Slicing a valley into transverse oscillators

(a) A particle in two dimensions has H = −∇² + V with V = (x⁴ + 4)²y² (ħ²/2m = 1). E₀ is its lowest energy. Bound E₀ from below by solving for y at fixed x, and from above by a trial state.
(b) As in (a), with V = (4x⁴ + 4)²y².

Bounds are rounded outwards (lower ones down, upper ones up). Gaps and percentages come from the rounded numbers as printed.

(a) At fixed x the y oscillator has energy at least x⁴ + 4. So E₀ is at least the lowest level of a particle on the line, for which now V = x⁴ + 4. That confines, though the valley's floor is flat. Its ground state is even, so work on x > 0. For real W(x), integrating ‖ψ′ + Wψ‖² by parts gives H = A†A + U, with A = d/dx + W and U = V + W′ − W² (W(0) = 0 leaves no boundary term). As A†A ≥ 0, E₀ ≥ inf U, and a number lies under U if the difference can be written with no negative term.

With W = ax, U = x⁴ − a²x² + a + 4, and inf U is largest near a = 1.00. For W = x,
  W′ = 1 and W² = x²
  U = x⁴ − x² + 5
  U − 19/4 = x⁴ − x² + 1/4 = (x² − 1/2)² ≥ 0
so E₀ ≥ 19/4 = 4.75.

With W = bx² + ax, U = (1 − b²)x⁴ − 2abx³ − a²x² + 2bx + a + 4, and inf U is largest near a = 0.945 and b = 0.353. For W = 3x²/8 + 15x/16,
  W′ = 3x/4 + 15/16 and W² = 9x⁴/64 + 45x³/64 + 225x²/256
  U = 55x⁴/64 − 45x³/64 − 225x²/256 + 3x/4 + 79/16
  U − 79/16 = 55x⁴/64 − 45x³/64 − 225x²/256 + 3x/4 = (55/64)x²(x − 1)² + (65/64)x(x − 89/104)² + 331x/53248 ≥ 0
so E₀ ≥ 79/16 > 4.937.

Upper bound, in the plane. Under ψ², let x and y be independent Gaussians with variances α and β, and means 0. The Gaussian has ⟨H⟩ = 1/(4α) + 1/(4β) + β(105α⁴ + 24α² + 16), and α = 5/16 and β = 1/8 give E₀ ≤ 4/5 + 2 + 1267801/524288 < 5.219.

So 4.937 ≤ E₀ ≤ 5.219, a gap of 5.6% of the zero-point energy. Numerically (uncertified) E₀ ≈ 5.0779. On the same scale the lower bounds 4.750 and 4.937 miss it by 6.5% and 2.8%, and the upper by 2.8%. The problem on the line has its level near 5.0604, so slicing causes 12% of the best lower bound's miss.

(b) At fixed x the y oscillator has energy at least 4x⁴ + 4. So E₀ is at least the lowest level of a particle on the line, for which now V = 4x⁴ + 4. That confines, though the valley's floor is flat.

With W = ax, U = 4x⁴ − a²x² + a + 4, and inf U is largest near a = 1.59. For W = 3x/2,
  W′ = 3/2 and W² = 9x²/4
  U = 4x⁴ − 9x²/4 + 11/2
  U − 31/6 = 4x⁴ − 9x²/4 + 1/3 = 4(x² − 9/32)² + 13/768 ≥ 0
so E₀ ≥ 31/6 > 5.16.

With W = bx² + ax, U = (4 − b²)x⁴ − 2abx³ − a²x² + 2bx + a + 4, and inf U is largest near a = 1.50 and b = 0.707. For W = 3x²/4 + 3x/2,
  W′ = 3x/2 + 3/2 and W² = 9x⁴/16 + 9x³/4 + 9x²/4
  U = 55x⁴/16 − 9x³/4 − 9x²/4 + 3x/2 + 11/2
  U − 82/15 = 55x⁴/16 − 9x³/4 − 9x²/4 + 3x/2 + 1/30 = x(x − 3/4)²(55x/16 + 93/32) + (45/256)(x − 23/60)² + 461/61440 ≥ 0
so E₀ ≥ 82/15 > 5.46.

Upper bound, in the plane. The Gaussian has ⟨H⟩ = 1/(4α) + 1/(4β) + β(1680α⁴ + 96α² + 16), and α = 1/5 and β = 1/10 give E₀ ≤ 5/4 + 5/2 + 1408/625 = 15007/2500 < 6.01.

So 5.46 ≤ E₀ ≤ 6.01, a gap of 9.6% of the zero-point energy. Numerically (uncertified) E₀ ≈ 5.731. On the same scale the lower bounds 5.16 and 5.46 miss it by 10% and 4.7%, and the upper by 4.9%. The problem on the line has its level near 5.683, so slicing causes 18% of the best lower bound's miss.